He₂³⁺ at a bond length of 0.6: from a local energy fitted at a few configurations to a proof

An electron moves around two fixed nuclei on the z axis: A, of charge 2, at z = −0.3, and B, of charge 2, at z = 0.3. Its distances are a from A and b from B. E is the ground-state energy. In atomic units, without the constant Coulomb energy between A and B,
  H = −∇²/2 + V, with V = −2/a − 2/b.
A large variational calculation gives E ≈ −5.44923 (computed), and the continuum starts at 0. The task is to prove a lower bound without a basis set.

Use the prolate spheroidal coordinates λ = 5(a + b)/3 and μ = 5(a − b)/3, and let p = λ² − μ², so that λ ≥ 1, −1 ≤ μ ≤ 1 and V = −40λ/(3p). The lowest state is unique and has no nodes, so it is a function of λ and μ that is even in μ. With Δ = ∇²,
  |∇λ|² = 100(λ² − 1)/(9p), |∇μ|² = 100(1 − μ²)/(9p), ∇λ·∇μ = 0, Δλ = 200λ/(9p), Δμ = −200μ/(9p).

The local energy of φ = exp(−S) is
  W = Hφ/φ = V + ΔS/2 − |∇S|²/2.
For any state ψ of this form, integration by parts gives ⟨ψ|H − W|ψ⟩ = ∫|∇ψ − ψ∇φ/φ|²/2 ≥ 0, so E ≥ inf W (Barta's inequality). Here S must be finite inside the region. It may have cusps, but no kink across a surface, which would add a delta function to W. It is easy to choose the coefficients that maximize the lowest W on a sample of configurations, but that proves nothing, since the optimum tends to push W down wherever it is not sampled. So minimize W numerically to find a counterexample, a simple configuration where W is lower, add it to the sample, and optimize again. The coefficients are rounded one at a time, optimizing the rest again. Rounding can lower W a little. The final bound is a round number just below inf W, and its gap to E comes from the printed numbers. Where W can diverge, the constraint is that its leading coefficient is not negative. Limits are for ε → 0⁺.

Take S = αλ + βμ² + γλ/(2 + λ), for which
  W = 100β(1 − μ²)/(9p) + 20(5α − 6)λ/(9p) − 200βμ²/(9p) − 200β²μ²(1 − μ²)/(9p) + 100γλ/(9p(2 + λ)) − 100γ(λ² − 1)/(9p(2 + λ)²) − 100γλ²/(9p(2 + λ)²) + 100γλ(λ² − 1)/(9p(2 + λ)³) − 50(α + γ/(2 + λ) − γλ/(2 + λ)²)²(λ² − 1)/(9p).
The last two terms of S were picked by scanning about 19 simple ones, with constants sized from the variational wave function. That scan already optimized S over all configurations, and proved E ≥ −5.479 with
  S = 0.9686λ − 0.17μ² − 0.38λ/(2 + λ).
Here the coefficients are found again from a sample, and the known optimum's gap to E sets how finely to round, and when to stop.

Begin with a sample of typical configurations, drawn at random from the variational wave function and moved to the nearest points of a coarse grid:
  λ = 3, μ = 1 (on the axis, 0.60 from B): W = −50α²/9 − 8αγ/9 − 8γ²/225 + 25α/6 − 25β/9 + 7γ/45 − 5
  λ = 2, μ = 1 (on the axis, 0.30 from B): W ≈ −8.8889 + 7.4074α − 7.4074β + 0.5787γ − (2.357α + 0.29463γ)²
  λ = 2, μ = 0 (in the midplane): W = −25α²/6 − 25αγ/24 − 25γ²/384 + 50α/9 + 25β/9 + 125γ/288 − 20/3
  λ = 3, μ = 0.5 (0.75 from B): W ≈ −4.571 + 3.81α + 0.3175β + 0.1422γ − (2.254α + 0.1803γ)² − (0.6901β)²
  λ = 1.5, μ = 0.5 (0.30 from B): W ≈ −10 + 8.3333α + 1.3889β + 1.0366γ − (1.8634α + 0.30423γ)² − (1.4434β)²
The last was added because the fit to the others overshot the computed E by too much.

Round 1. The best coefficients for the sample are about γ = −7.6, β = −0.14 and α = 1.6496, and the lowest W in it is then −4.947. That is above the computed E, so W must be lower somewhere else.
A counterexample is λ = 1, μ = 1 − ε (at B), where
  εW → 50α/9 − 100β/9 + 100γ/81 − 20/3.
With these coefficients that is −5.3, so W → −∞. Add it to the sample.

Round 2. The best coefficients for the sample are about γ = −2, β = −0.26 and α = 1.1249, and the lowest W in it is then −5.414. That is above the computed E, so W must be lower somewhere else.
A counterexample is λ = 1, μ = 0.97 (between A and B, 0.0090 from B), where
  W ≈ −225.61 + 188.01α − 342.68β + 41.779γ − (4.5726β)².
With these coefficients that is −9.99. Add it to the sample.

Round 3. The best coefficients for the sample are about γ = −1.5, β = −0.2382 and α = 1.0766, and the lowest W in it is then −5.434. That is above the computed E, so W must be lower somewhere else.
A counterexample is λ = 1, μ = 0 (between A and B, in the midplane), where
  W = 100α/9 + 100β/9 + 200γ/81 − 40/3.
With these coefficients that is −7.72. Add it to the sample.

Round 4. The best coefficients for the sample are about γ = −0.44, β = −0.1644 and α = 0.97212, and the lowest W in it is then −5.455.
A counterexample is λ = 1, μ = 0.9 (between A and B, 0.030 from B), where
  W = −18β² + 10000α/171 − 14300β/171 + 20000γ/1539 − 4000/57.
With these coefficients that is −5.783. Add it to the sample.

Round 5. The best coefficients for the sample are about γ = −0.43, β = −0.1671 and α = 0.9719, and the lowest W in it is then −5.461.
A counterexample is λ = 1, μ = 0.8 (between A and B, 0.060 from B), where
  W ≈ −37.037 + 30.864α − 28.395β + 6.8587γ − (3.7712β)².
With these coefficients that is −5.642. Add it to the sample.

Round 6. The best coefficients for the sample are about γ = −0.35, β = −0.1616 and α = 0.9642, and the lowest W in it is then −5.464.
A counterexample is λ = 1.4, μ = 0.8 (0.18 from B), where
  W ≈ −14.1414 + 11.7845α − 7.74411β + 1.62765γ − (2.01008α + 0.347764γ)² − (1.96946β)².
With these coefficients that is −5.498. Add it to the sample.

Round 7. The best coefficients for the sample are about γ = −0.38, β = −0.166 and α = 0.9675, and the lowest W in it is then −5.466.
A counterexample is λ = 1, μ = 0.7 (between A and B, 0.090 from B), where
  W ≈ −26.1438 + 21.7865α − 10.2397β + 4.84144γ − (3.29983β)².
With these coefficients that is −5.505. Add it to the sample.

Round 8. The best coefficients for the sample are about γ = −0.367, β = −0.166 and α = 0.9665, and the lowest W in it is then −5.468.
A counterexample is λ = 2, μ = 0.7 (0.39 from B), where
  W ≈ −7.5973 + 6.3311α − 1.4878β + 0.49462γ − (2.1791α + 0.27238γ)² − (1.2578β)².
With these coefficients that is −5.481. Add it to the sample.

Round 9. The best coefficients for the sample are about γ = −0.384, β = −0.17 and α = 0.9687, and the lowest W in it is then −5.472.
A counterexample is λ = 1, μ = 0.6 (between A and B, 0.12 from B), where
  W = −8β² + 625α/36 − 25β/18 + 625γ/162 − 125/6.
With these coefficients that is −5.492. Add it to the sample.

Round 10. The best coefficients for the sample are about γ = −0.377, β = −0.17 and α = 0.9682, and the lowest W in it is then −5.475.
A counterexample is λ = 2, μ = 0.6 (0.42 from B), where
  W ≈ −7.326 + 6.105α − 0.2442β + 0.47695γ − (2.1398α + 0.26748γ)² − (1.186β)².
With these coefficients that is −5.479. Add it to the sample.

Round 11. The best coefficients for the sample are about γ = −0.387, β = −0.167 and α = 0.9701, and the lowest W in it is then −5.477.
A counterexample is λ = 1, μ = 0.66 (between A and B, 0.10 from B), where
  W ≈ −23.624 + 19.687α − 6.0398β + 4.3748γ − (3.1113β)².
With these coefficients that is −5.480. Add it to the sample.

Round 12. The best coefficients for the sample are about γ = −0.386, β = −0.168 and α = 0.97, and the lowest W in it is then −5.478.
No configuration is much lower now. With S = 0.97λ − 0.168μ² − 0.386λ/(2 + λ), the inequality W ≥ −5.481, with its denominators cleared, was verified rigorously for all configurations by Bernstein subdivision. That proves E ≥ −5.481, which leaves a gap of 0.032 to the computed E. This bound is worse than the −5.479 that the scan had already proved. Without rounding, the lowest W in the sample could reach −5.477 (computed). So no coefficients can give more than about that, and the rest of the gap needs more terms.